Model of an ion on sidebands of two modes: lowest level of a sector

A doublet (σz = ±1, σ₊ = σ₋† = |↑⟩⟨↓|) couples to untruncated oscillators a and b. In units of a's quantum,
H = a†a + b†b + σz + 0.2(a²σ₊ + a†²σ₋) + 0.2(b†σ₊ + bσ₋).
Enclose the lowest energy E among the states that H connects to |0,0,↓⟩ (no quanta in a, none in b).

Bounds are rounded outwards (lower ones down, upper ones up). Gaps, misses and percentage errors come from the printed numbers.

a²σ₊ annihilates |0,0,↓⟩, and b†σ₊ and a†²σ₋ alternately generate |0,0,↓⟩, |0,1,↑⟩, |2,1,↓⟩, |2,2,↑⟩, |4,2,↓⟩, …. In this chain d(n) = ⟨n|H|n⟩ and β(n) = ⟨n−1|H|n⟩², counting sites from 0.
|2j,j,↓⟩: d(2j) = 2j + j − 1 = 3j − 1, β(2j) = 0.04(2j)(2j−1).
|2j,j+1,↑⟩: d(2j+1) = 2j + (j+1) + 1 = 3j + 2, β(2j+1) = 0.04(j+1).
Thus d = −1, 2, 2, 5, 5, 8, 8, 11, … and β = 0, 0.04, 0.08, 0.08, 0.48, 0.12, 1.2, 0.16, ….

For any weight q > 0, a link can lower the energy by at most qψ(n)² + (β/q)ψ(n−1)², by a completed square. So H ≥ diag R, with R(n) = d(n) − q(n) − β(n+1)/q(n+1) and q(0) = 0. The weights q(2j) = 2j and q(2j+1) = 2.5(j+1) give
R(2j) = 3j − 1 − 2j − 0.016 = j − 1.016,
R(2j+1) = 3j + 2 − 2.5(j+1) − 0.04(2j+1) = 0.42j − 0.54.
So R = −1.016, −0.54, −0.016, −0.12, 0.984, … and E ≥ R(0) = −1.016.

Now keep sites 0 to 3 exact. For the tail, q(2j) = 1.25(2j) and q(2j+1) = 2.5(j+1) give
R(2j) = 3j − 1 − 1.25(2j) − 0.016 = 0.5j − 1.016,
R(2j+1) = 3j + 2 − 2.5(j+1) − 0.032(2j+1) = 0.436j − 0.532.
Beyond site 3, R(n) ≥ R(4) = −0.016 ≥ x = −1.0135, so there the pivots of H − x, eliminated inwards by p(n) = d(n) − x − β(n+1)/p(n+1), are at least q(n). From q(4) = 5, rounding down:
p(3): 6.0135 − 0.48/5 → 5.9175
p(2): 3.0135 − 0.08/5.9175 → 2.9999
p(1): 3.0135 − 0.08/2.9999 → 2.9868
p(0): 0.0135 − 0.04/2.9868 → 0.0001
All are positive, so E ≥ −1.0135. The state ψ = (100, −7, 1) has Σψ² = 10050 and Σdψ² = −10000 + 98 + 2 = −9900, and the links subtract 2(700√0.04 + 7√0.08) ≥ 283.9, so ⟨H⟩ ≤ (−9900 − 283.9)/10050 ≤ −1.0133.

The coupling lowers the level by S = d(0) − E ≈ 0.0134. Each row is a separate certificate, whose pivots keep more digits than the worked ones.
last site kept | lower (pivots) | upper (chain cut there) | gap/S | time
1 | −1.01342 | −1.01327 | 0.011 | 3 ms
2 | −1.01339270 | −1.01339206 | 4.8e-5 | 3 ms
3 | −1.0133925965 | −1.0133925878 | 6.5e-7 | 3 ms

The bound −1.016 misses by 19% of S, of which 83% is ⟨R⟩ − R(0) and 17% the dropped squares. Uncertified, ⟨a†a⟩ ≈ 7.95e-5, ⟨b†b⟩ ≈ 0.00450 and ⟨σz⟩ ≈ −0.991.

Second-order perturbation theory about site 0 gives −1 − 0.04/3 ≈ −1.01333333, which is too high by 0.44% of S. Fourth order adds (0.04/3²)(0.04/3 − 0.08/3) ≈ −0.00005926, and the sum, −1.01339259, lies inside the enclosure.

With the couplings scaled by λ, new round weights, and the miss and S taken from each row's upper bound:
λ | bound from the least R | E | its miss/S
0.25 | −1.001000 | [−1.000834, −1.000833] | 20%
0.5 | −1.004000 | [−1.003338, −1.003337] | 20%
1.5 | −1.03600 | [−1.03031, −1.03030] | 19%
2 | −1.06400 | [−1.05429, −1.05428] | 18%
3 | −1.1440 | [−1.1249, −1.1248] | 15%